Extended Bose–Hubbard model on the Union Jack lattice at filling 1/3

Each site of the infinite Union Jack lattice (a square lattice of A sites, with a B site in every square joined to its corners) holds any number of bosons, n = b†b. An A site (1/2 of all) has 4 square bonds and 4 diagonal bonds, and a B site has 4 diagonal bonds.
H = −Σ_square K_ij − 2 Σ_diagonal K_ij + 12 Σ_square n_i n_j + 24 Σ_diagonal n_i n_j + Σ u_i, with K_ij = b_i†b_j + h.c. and u = 50n(n − 1).
Bound e, the lowest energy per site at mean density ⟨n⟩ = 1/3.

Bounds and percentage ranges are rounded outwards (lower ends down, upper ends up). Gaps and other percentages come from the printed numbers.

Anderson's bound writes H as a sum of overlapping cluster Hamiltonians h, each at least its lowest level. A chemical potential handles the density: replacing u by v = u + 9.8n shifts e by 49/15. Each h conserves N = Σ n, so small N can be diagonalized (levels at or near the minimum are rounded down, to certified floors). For the tail of large N, h is bounded by a sum of one-site floors, since ±K_ij ≤ n_i + n_j, and n_i n_j ≥ 0.
A square bond has h = −K₁₂ + 12n₁n₂ + (1/12)(v₁ + v₂). On |1, 1⟩, |2, 0⟩ (symmetrized) it is [409/30, −2; −2, 299/30]. For N = 0…2 the lowest levels are 0, −0.1834, 9.087. For whole n the floor is (25/6)n² − 4.35n ≥ 8n − 491/60 on each end, so h ≥ 8N − 491/30, which is at least 7.6333 from N = 3 on.
A diagonal bond, from A to B, has h = −2K₁₂ + 24n₁n₂ + (1/6)v₁ + ¼v₂. On |0, 2⟩, |1, 1⟩, |2, 0⟩ it is [29.9, −2√2, 0; −2√2, 337/12, −2√2; 0, −2√2, 299/15]. For N = 0…2 the lowest levels are 0, 0.0004, 18.978. For whole n the floor is (25/3)n² − 8.7n ≥ 0.6n − 29/30 on A and 12.5n² − 12.05n ≥ 0.6n − 0.15 on B, so h ≥ 0.6N − 67/60, which is at least 0.0833 from N = 2 on.
So e ≥ −49/15 − 0.1834 + 2 × 0 ≥ −3.451.

For the star of bonds around an A site, let h be 0.82u + 1.45n at the centre, plus the mean of 0.18u − 2.45n − 2K + 24n n_centre over its 4 square neighbours, plus the mean of u − n − 8K + 96n n_centre over its 4 diagonal neighbours. For N = 0…13 the lowest levels are 0, −3.624, −2.794, −2.776, −3.029, −3.369, −3.464, −3.545, −3.6251, 0.257, 4.148, 8.047, 11.952, 20.328. For whole n the floor is 41n² − 49.55n ≥ 6n − 14.55 on the centre, 2.25n² − 3.3625n ≥ 6n − 9.725 on each of 4 tips and 12.5n² − 14.75n ≥ 6n − 8.25 on each of 4 tips, so h ≥ 6N − 86.45, which is at least −2.45 from N = 14 on. The stars add up to H with u replaced by u − n, so e ≥ 1/3 + 1/2 × (−3.6251) ≥ −1.480.

Trial states bound e from above. The best Gutzwiller product of one-site states that was found has probabilities P(0), P(1), … ≈ 0.996, 0.004, <0.001, … with |⟨b⟩| = 0.06 on A, and 0.338, 0.662, <0.001, … with |⟨b⟩| = 0.48 on B. From its unrounded amplitudes, on-site energy 0.002, neighbours' interaction 0.134 and hopping −0.257 give e ≤ −0.121. Products of clusters of 2 sites, holding 1/4 of the diagonal bonds, give −0.159. Those of 3 sites, holding 1/6 of the square bonds and 1/3 of the diagonal bonds, give −0.180. Those of 4 sites, holding 1/4 of the square bonds and 1/2 of the diagonal bonds, give −0.213.

In the table, a cluster's bonds first have equal weights within a class, each with its share of its ends. Then each u, n, K_ij and n_i n_j gets its own weight. The chemical potential is optimized for every entry. Sectors up to the listed N (lower for a row's smaller clusters) are certified one by one, on symmetric states, which hold the lowest level by Perron–Frobenius. A star's rim is the bonds among its tips. Gaps from the reweighted bounds to −0.213 are relative to T = 0.445, the size of the hopping energy in the cluster product.
clusters | sites | N ≤ | states in the largest sector | e ≥ (equal) | e ≥ (reweighted) | gap | seconds
bonds | 2, 2 | 24 | 25 | −3.450 | −3.416 | 720% | 0.2
triangles | 3 | 5 | 12 | −3.334 | −3.334 | 701% | 0.06
two triangles on one bond | 4, 4 | 6 | 50 | −2.199 | −1.793 | 355% | 0.3
stars | 9, 5 | 13 | 3047 | −2.086 | −1.479 | 284% | 1
stars with their rims | 9, 5 | 13 | 26284 | −1.507 | −0.759 | 123% | 6

Once averaged over the lattice's symmetries, a state has the same ⟨n⟩, ⟨u⟩ and ⟨K⟩ throughout each class, and reweighting exploits that. The optimum of the equally weighted stars with their rims has these uncertified averages (leaving out a cluster whose bonds' best weights are nearly 0, where any missing share lies):
part | averages | its best share of the class's u or K
α: 1 A site of degree 8 | ⟨n⟩ = 0.02, ⟨u⟩ = 0.005 | 0.56
β: 4 A sites of degree 3 | ⟨n⟩ = 0.23, ⟨u⟩ = 0.007 | 0.44
γ: 4 B sites of degree 3 | ⟨n⟩ = 0.51, ⟨u⟩ = 0.004 | 1.00
4 square bonds α–β | ⟨K⟩ = 0.08 | 1.00
4 diagonal bonds α–γ | ⟨K⟩ = 0.12 | 0.80
8 diagonal bonds β–γ | ⟨K⟩ = 0.46 | 0.20
After reweighting, ⟨u⟩ = 0.002 to 0.003 on A sites, ⟨u⟩ = 0.003 on B sites, ⟨K⟩ = 0.10 on square bonds and ⟨K⟩ = 0.20 on diagonal bonds. Leaving the weights of n, of u or of the bonds unoptimized gives −0.926, −0.760 or −1.343. With all weights free, also making equivalent sites agree on every P(n) up to n = 4 adds nothing visible. Thus −0.759 ≤ e ≤ −0.213, and the Gutzwiller bound is too high by 20% to 144% of T.

With the hopping scaled by s, using reweighted stars:
s | e ≥ | Gutzwiller e ≤ | its largest |⟨b⟩|
1/4 | −0.366 | −0.007 | 0.47
1/2 | −0.734 | −0.028 | 0.47
3/4 | −1.105 | −0.066 | 0.48
5/4 | −1.857 | −0.195 | 0.48
3/2 | −2.238 | −0.292 | 0.49
2 | −3.017 | −0.567 | 0.51
As e is concave in s, the true hopping energy at s = 1 is at least (−3.017 + 0.213)/1 = −2.804.